Bounds from concavity in the t–J model on the chain of edge-sharing hexagons at n = 7/8

Spin-½ electrons move on an infinite one-dimensional lattice with sites A, B, C and D in each cell, and the operators c are projected so that no site is doubly occupied. Each cell's bonds, with the far end's cell offset in brackets, are of two types:
  α (legs): A–B, C–D, B–A(1), D–C(1), with t = 1, J = 0.4
  β (rungs): A–C, with t = 1.5, J = 0.9
Coordination numbers are 3 for A and C, and 2 for B and D.

  H = Σ_bonds [−t T_ij + J(S_i·S_j − (1/4) n_i n_j)],

with T_ij = Σ_σ (c†_iσ c_jσ + h.c.), n_i = n_i↑ + n_i↓ and S_i the spin at i. There are n = 7/8 electrons per site, or 7/2 per cell, and e is the ground-state energy per site. Let x = 1.5 be the hopping on the β bonds. What do energy bounds at other values of x prove about w = ⟨∂H/∂x⟩ per site, in any ground state at x = 1.5?

Bounds on e and w are rounded outwards (lower ones down, upper ones up). Gaps come from the printed numbers.

Here w = −0.25⟨T_ij on β bonds⟩, averaged over equivalent terms. The ground state at x = 1.5 is a trial state at any other x, so e(x) ≤ e(1.5) + (x − 1.5)w. A lower bound at a larger x therefore limits w from below, and one at a smaller x from above.

Lower bounds come from Anderson's argument. In a symmetry-averaged state equivalent terms have equal means, so one cell of H − μ Σ n_i has the same mean as any cluster operator h with the same total coefficient for each type of term. That mean is at least the lowest level of h over all particle numbers. The equivalent sites are A ~ C and B ~ D. The coefficients are optimized on the sites A0 B0 A1 B1 C1, and then on B0 D0 A1 B1 C1 D1 A2 B2 C2 D2, there with T_ij and S_i·S_j allowed on further pairs, in 3 s a point. Sites are named by position, so B1 is site B of cell 1. Upper bounds are from matrix-product states of bond dimension up to 56. The gap between the two is given relative to the energy that the upper bound gains over uncorrelated sites, filled at random.

At x = 1.5, with sites numbered from 1 as listed, the coefficients on five sites, at μ = 1.81, round to
  h = −0.89 T_12 − 1.85 T_23 − 1.26 T_34 − 1.5 T_35 + 0.75 S_2·S_3 + 0.85 S_3·S_4 + 0.9 S_3·S_5 + 0.29 n_1 n_2 − 0.75 n_2 n_3 + 0.06 n_3 n_4 − 0.225 n_3 n_5 − 0.9 n_1 − 1.82 n_3 − 0.9 n_5 − 2.62 n_2 − n_4.
With 0, 1, 2, … electrons the lowest levels are about 0.00, −4.69, −7.51, −8.61, −8.915, −8.910. The proved minimum gives e ≥ [−8.9154 + 1.81 × 3.5]/4 = −0.6451. A separate certificate, not shown, has less rounded coefficients, and its own minimum over all particle numbers gives −0.6444.

At x = 3, the coefficients on five sites, at μ = 2.86, round to
  h = −1.31 T_12 − 1.93 T_23 − 0.76 T_34 − 3 T_35 + 0.03 S_1·S_2 + 0.7 S_2·S_3 + 0.87 S_3·S_4 + 0.9 S_3·S_5 − 0.03 n_1 n_2 − 0.95 n_2 n_3 + 0.58 n_3 n_4 − 0.225 n_3 n_5 − 0.55 n_1 − 2.73 n_3 − 2.44 n_5 − 4.39 n_2 − 1.33 n_4.
The levels are about 0.00, −6.73, −11.53, −12.81, −13.119, −13.114. The proved minimum gives e ≥ [−13.1186 + 2.86 × 3.5]/4 ≥ −0.7772. A separate certificate with less rounded coefficients gives −0.7767.

The table's other lower bounds, including all those on 10 sites, come from separate certificates that are not shown. Unless stated otherwise, what follows uses the better lower bound in each row.
x | lower bound, 5 sites | lower bound, 10 sites | upper bound | uncorrelated sites | gap
0 | −0.5679 | −0.5540 | – | – | –
0.375 | −0.5735 | −0.5572 | – | – | –
0.75 | −0.5928 | −0.5683 | −0.5564 | −0.1196 | 2.7%
1.125 | −0.6168 | −0.5894 | – | – | –
1.5 | −0.6444 | −0.6151 | −0.6014 | −0.1196 | 2.8%
2.25 | −0.7069 | −0.6758 | – | – | –
3 | −0.7767 | −0.7455 | −0.7300 | −0.1196 | 2.5%
4.5 | −0.9314 | −0.9016 | – | – | –
6 | −1.0986 | −1.0699 | – | – | –

The chords from x = 1.5 are:
  to 0: w ≤ (−0.6014 + 0.5540)/1.5 ≤ −0.031
  to 0.375: w ≤ (−0.6014 + 0.5572)/1.125 ≤ −0.039
  to 0.75: w ≤ (−0.6014 + 0.5683)/0.75 ≤ −0.044
  to 1.125: w ≤ (−0.6014 + 0.5894)/0.375 ≤ −0.032
  to 2.25: w ≥ (−0.6758 + 0.6014)/0.75 ≥ −0.100
  to 3: w ≥ (−0.7455 + 0.6014)/1.5 ≥ −0.097
  to 4.5: w ≥ (−0.9016 + 0.6014)/3 ≥ −0.101
  to 6: w ≥ (−1.0699 + 0.6014)/4.5 ≥ −0.105
So −0.097 ≤ w ≤ −0.044, from x = 3 and 0.75. The trial state has −0.071 (uncertified). With five sites the range is −0.110 to −0.024. The short chord to 2.25 is not the best, and over so small a step the gap 0.0137 amounts to 0.018 in w.

At x = 0.75 the best chords go to 1.5 and 0: w ≥ (−0.6151 + 0.5564)/0.75 ≥ −0.079 and w ≤ (−0.5564 + 0.5540)/0.75 ≤ −0.003, against −0.047 in the trial state.
At x = 3 the best chords go to 6 and 1.5: w ≥ (−1.0699 + 0.7300)/3 ≥ −0.114 and w ≤ (−0.7300 + 0.6151)/1.5 ≤ −0.076, against −0.098 in the trial state.
These two ranges overlap, so they do not prove that w changes at all. Concavity also fills in the table: e(1.875) is at least the average of −0.6151 and −0.6758, so at least −0.6455, and at most −0.6014 + 0.375 × (−0.044) ≤ −0.6179.